Three electrons in a tilted box with two barriers, in one dimension

Three electrons (ħ = m = 1) move in the continuum between hard walls at x = ±6, in the potential v(x) = 0.5χ[−2.5, −1.5] + 0.2x + χ[1.5, 2.5], where χ is 1 on its interval and 0 elsewhere. They have the softened Coulomb repulsion w(r) = 1/√(r² + 1). E is the lowest doublet, and E′ the lowest quartet.

Bounds, including those on w, one-electron levels and Onsager's cost, are rounded outwards (lower ones down, upper ones up). Tabulated gaps and the percentage recovered come from the printed numbers.

The lowest one-electron levels are:
orbital | free wavenumber | energy to first order in v | certified at least
1 | (1/12)π | 0.034 + 0.187 | −0.541
2 | (1/6)π | 0.137 + 0.185 | 0.049
3 | (1/4)π | 0.308 + 0.012 | 0.353
4 | (1/3)π | 0.548 + 0.177 | 0.858
Dropping w gives E ≥ −2 × 0.541 + 0.049 = −1.033, and w ≥ w(12) ≥ 0.083 for each of three pairs raises that to −0.784.

Onsager: w is positive definite, so the three electrons with countercharges 0.9, 1 and 0.8 at −4.75, −3.5 and −0.25 have energy ≥ 0, self-terms included. In place of their repulsion, v gains 0.9w(|x + 4.75|) + w(|x + 3.5|) + 0.8w(|x + 0.25|), at a cost of ½(3 + 0.9² + 1² + 0.8²)w(0) + 0.9w(1.25) + 0.8w(3.25) + 0.72w(4.5) ≤ 3.679. The new levels give E ≥ 2 × 1.121 + 1.319 − 3.679 = −0.118, recovering 64% of w's effect (about 1.42).

A preliminary trial state gives E ≤ 0.39. Bazley's inequality w ≥ P[P(w + c)⁻¹P]⁻¹P − c holds for any projection P and shift c > 0. If P keeps the orbital products with energy under the cutoff 0.39 + 3c, all others stay at or above 0.39, and a finite matrix gives the bound. Projected singly, the pairs in the orbitals (1,1,2), even or odd under exchange, would trade means for harmonic means:
pair | number | ⟨w⟩ | 1/⟨1/(w + 0.15)⟩ − 0.15
(1,1) even | 1 | 0.754 | 0.702
(1,2) odd | 1.5 | 0.462 − 0.068 ≈ 0.394 | 0.354
(1,2) even | 0.5 | 0.462 + 0.068 ≈ 0.530 | 0.430
First order is about −1.033 + 0.754 + 1.5 × 0.394 + 0.5 × 0.530 ≈ 0.577. The cutoff 0.84 keeps 18 doublets and gives 0.367. The best trial state's main configurations in the first eight orbitals have these uncertified weights.
orbitals | energy | in that matrix's lowest state | in the best trial state
(1,1,2) | −2 × 0.541 + 0.049 = −1.033 | 0.6964 | 0.6929
(1,1,3) | −2 × 0.541 + 0.353 = −0.729 | 0.2767 | 0.2761
(1,1,4) | −2 × 0.541 + 0.858 = −0.224 | 0.0170 | 0.0168
(2,2,3) | 2 × 0.049 + 0.353 = 0.451 | 0.0028 | 0.0035
(1,2,3) | −0.541 + 0.049 + 0.353 = −0.139 | 0.0025 | 0.0025
(2,3,3) | 0.049 + 2 × 0.353 = 0.755 | 0.0022 | 0.0025
(1,2,4) | −0.541 + 0.049 + 0.858 = 0.366 | 0.0010 | 0.0016
all others | – | 0.0014 | 0.0041

Rayleigh–Ritz gives upper bounds, and gaps are relative to w's effect, 1.42.
c | cutoff | states | lower | upper | gap | time
0.15 | 0.84 | 18 | 0.367 | 0.389 | 1.5% | 90 ms
0.5 | 1.89 | 47 | 0.3786 | 0.3841 | 0.39% | 80 ms
1 | 3.39 | 120 | 0.3812 | 0.3827 | 0.11% | 0.12 s
2 | 6.39 | 347 | 0.38209 | 0.38229 | 0.014% | 0.24 s
5 | 15.39 | 1431 | 0.382217 | 0.382232 | 0.0011% | 2.9 s
At the fixed cutoff 6.39, c = 0.1 gives 0.38161, c = 1 gives 0.38198, c = 2 gives 0.38209 and c = 2.2 gives only the omitted states' 6.39 − 3 × 2.2 = −0.21. Altogether 0.382217 ≤ E ≤ 0.382232. Even without w, the enclosures of the orbital energies would leave a gap of 1.0×10⁻⁵.

The same method encloses the other state.
state | bound without w | main orbitals and weight | lower | upper | minus E
lowest quartet | −0.139 | (1,2,3), 92% | 0.972314 | 0.972333 | [0.590082, 0.590116]

Other repulsions give:
w | E | E′ − E
0.1/√(r² + 1) | [−0.87374, −0.87372] | [0.85206, 0.85210]
0.25/√(r² + 1) | [−0.64606, −0.64603] | [0.79566, 0.79571]
0.5/√(r² + 1) | [−0.28721, −0.28717] | [0.71728, 0.71734]
1.5/√(r² + 1) | [1.01194, 1.01216] | [0.46669, 0.46695]